A donor in a square quantum well in a strong magnetic field

A unit charge sits at the origin, and the electron is kept to −1 < z < 3 by hard walls, with no image forces. In effective atomic units the nonrelativistic electron has H = ½(p + A)² − 500 − 1/r, with A = 500(−y, x, 0), so B = 1000, and the lowest Landau level is at 0. In the 3D continuum, enclose E, the lowest level with L_z = −3.

Bounds, including those on constants and percentages, are rounded outwards (lower ones down, upper ones up), as are the least and greatest depths. Gaps and percentages come from the printed numbers.

Binding is measured from the empty well's lowest level, (1/32)π² ≈ 0.308425.

The Landau level n costs 1000n. Let Vₙ(z) be the attraction's element between levels 0 and n. A unit charge at the origin has V₀ = √500·[(15 − 18ζ² + 12ζ⁴ − 8ζ⁶)g + 30ζ − 16ζ³ + 8ζ⁵]/48, with ζ = √500·|z| and g = √π exp(ζ²) erfc ζ. That peaks at (5/16)√(500π) ≤ 12.39, where (Vₙ/V₀)² = 1/16, 9/640 and 5/1024 for n = 1, 2, 3, and falls as 1/|z| − 0.004/|z|³. On n ≥ 1, a computed matrix norm gives 1/r ≤ 0.43n√B, so the attraction and E use at most 0.43/√1000 + 0.30843/1000 ≤ 0.014 of those levels' cost. Completing the square on them puts E between the lowest levels of the 1D wells V₀ and
  W = V₀ + Y/0.986,  Y = Σ Vₙχₙ over all n ≥ 1.
Freezing z gives χₙ = Vₙ/(1000n), and Schur's test allows the smoothed χₙ = (1000n + ½p_z²)⁻¹Vₙ, taken on the whole line. The table's Y is summed from unrounded Vₙ.
z | axial attraction | V₀ | V₁ | V₂ | frozen Y | smoothed Y
0 | ∞ | 12.4 | 3.10 | 1.5 | 0.011 | 0.0095
0.0225 | 44.4 | 11.8 | 2.70 | 1.2 | 0.0082 | 0.0074
0.045 | 22.2 | 10.6 | 1.97 | 0.71 | 0.0042 | 0.0042
0.09 | 11.1 | 8.05 | 0.913 | 0.21 | 8.6e-4 | 9.7e-4
0.18 | 5.56 | 4.99 | 0.234 | 0.024 | 5.5e-5 | 6.2e-5
0.45 | 2.22 | 2.18 | 0.0204 | 4.5e-4 | 4.2e-7 | 4.3e-7
1.8 | 0.556 | 0.555 | 3.41e-4 | 5.0e-7 | 1.2e-10 | 1.2e-10

The nodes of u″ = −q²u, q² = 2(depth + ε), count the levels below ε. Take ε = −4.98 with the frozen W's greatest depth in each step, and ε = −3.44 with V₀'s least. Start from u(−1) = 0, and carry q and u′/u unrounded.
z | greatest | q | final u′/u | least | q | final u′/u
−1 to −0.39 | 2.51 | 2.22i | 2.54 | 0.996 | 2.21i | 2.53
−0.39 to −0.26 | 3.65 | 1.63i | 2.17 | 2.49 | 1.38i | 2.09
−0.26 to −0.18 | 5 | 0.200 | 1.85 | 3.63 | 0.616 | 1.77
−0.18 to −0.12 | 6.77 | 1.89 | 1.47 | 4.98 | 1.75 | 1.43
−0.12 to −0.08 | 8.57 | 2.68 | 1.11 | 6.74 | 2.57 | 1.10
−0.08 to −0.05 | 10.3 | 3.26 | 0.769 | 8.55 | 3.20 | 0.768
−0.05 to −0.02 | 12 | 3.75 | 0.338 | 10.2 | 3.68 | 0.353
−0.02 to 0.03 | 12.4 | 3.85 | −0.406 | 11.4 | 3.99 | −0.446
0.03 to 0.07 | 11.5 | 3.61 | −0.947 | 9.1 | 3.36 | −0.918
0.07 to 0.1 | 9.12 | 2.88 | −1.23 | 7.56 | 2.87 | −1.20
0.1 to 0.14 | 7.59 | 2.28 | −1.52 | 6.05 | 2.28 | −1.48
0.14 to 0.2 | 6.08 | 1.48 | −1.81 | 4.56 | 1.50 | −1.77
0.2 to 0.3 | 4.58 | 0.894i | −2.12 | 3.19 | 0.707i | −2.09
0.3 to 0.5 | 3.21 | 1.88i | −2.42 | 1.96 | 1.72i | −2.55
0.5 to 3 | 1.97 | 2.45i | 2.45 | 0.333 | 2.49i | 2.49 (after a node)
With 0 and 1 nodes, −4.98 ≤ E ≤ −3.44.

With fine steps, and χ₁ to χ_N smoothed and used in the trial f(z)(|0⟩ + Σχₙ|n⟩):
N | lower | upper | gap/binding | seconds
0 | −4.2500 | −4.2481 | 0.042% | 0.2
1 | −4.24983 | −4.24938 | 0.0099% | 0.2
3 | −4.24982 | −4.24951 | 0.0068% | 0.2
10 | −4.24982 | −4.24952 | 0.0066% | 0.2
40 | −4.24982 | −4.24952 | 0.0066% | 0.2
Relative gaps use the electron's binding energy at the best upper bound, 4.557945. The adiabatic approximation, which keeps V₀ alone, has its level between −4.24836 and −4.24810. So the fine steps account for a gap of at most 0.0058%, and that approximation misses between 0.025% and 0.038% of the binding.

The adiabatic state has ⟨V₀⟩ ≈ 5.91, ⟨z⟩ ≈ 0.026 and √⟨z²⟩ ≈ 0.298 (uncertified), and rms distance from the axis √(8/1000) ≈ 0.0894.

Varying L_z:
L_z | lower | upper
0 | −7.6500 | −7.6475
−1 | −5.60652 | −5.60592
−2 | −4.75860 | −4.75822
−3 | −4.24982 | −4.24952
−4 | −3.89567 | −3.89541
−5 | −3.62836 | −3.62813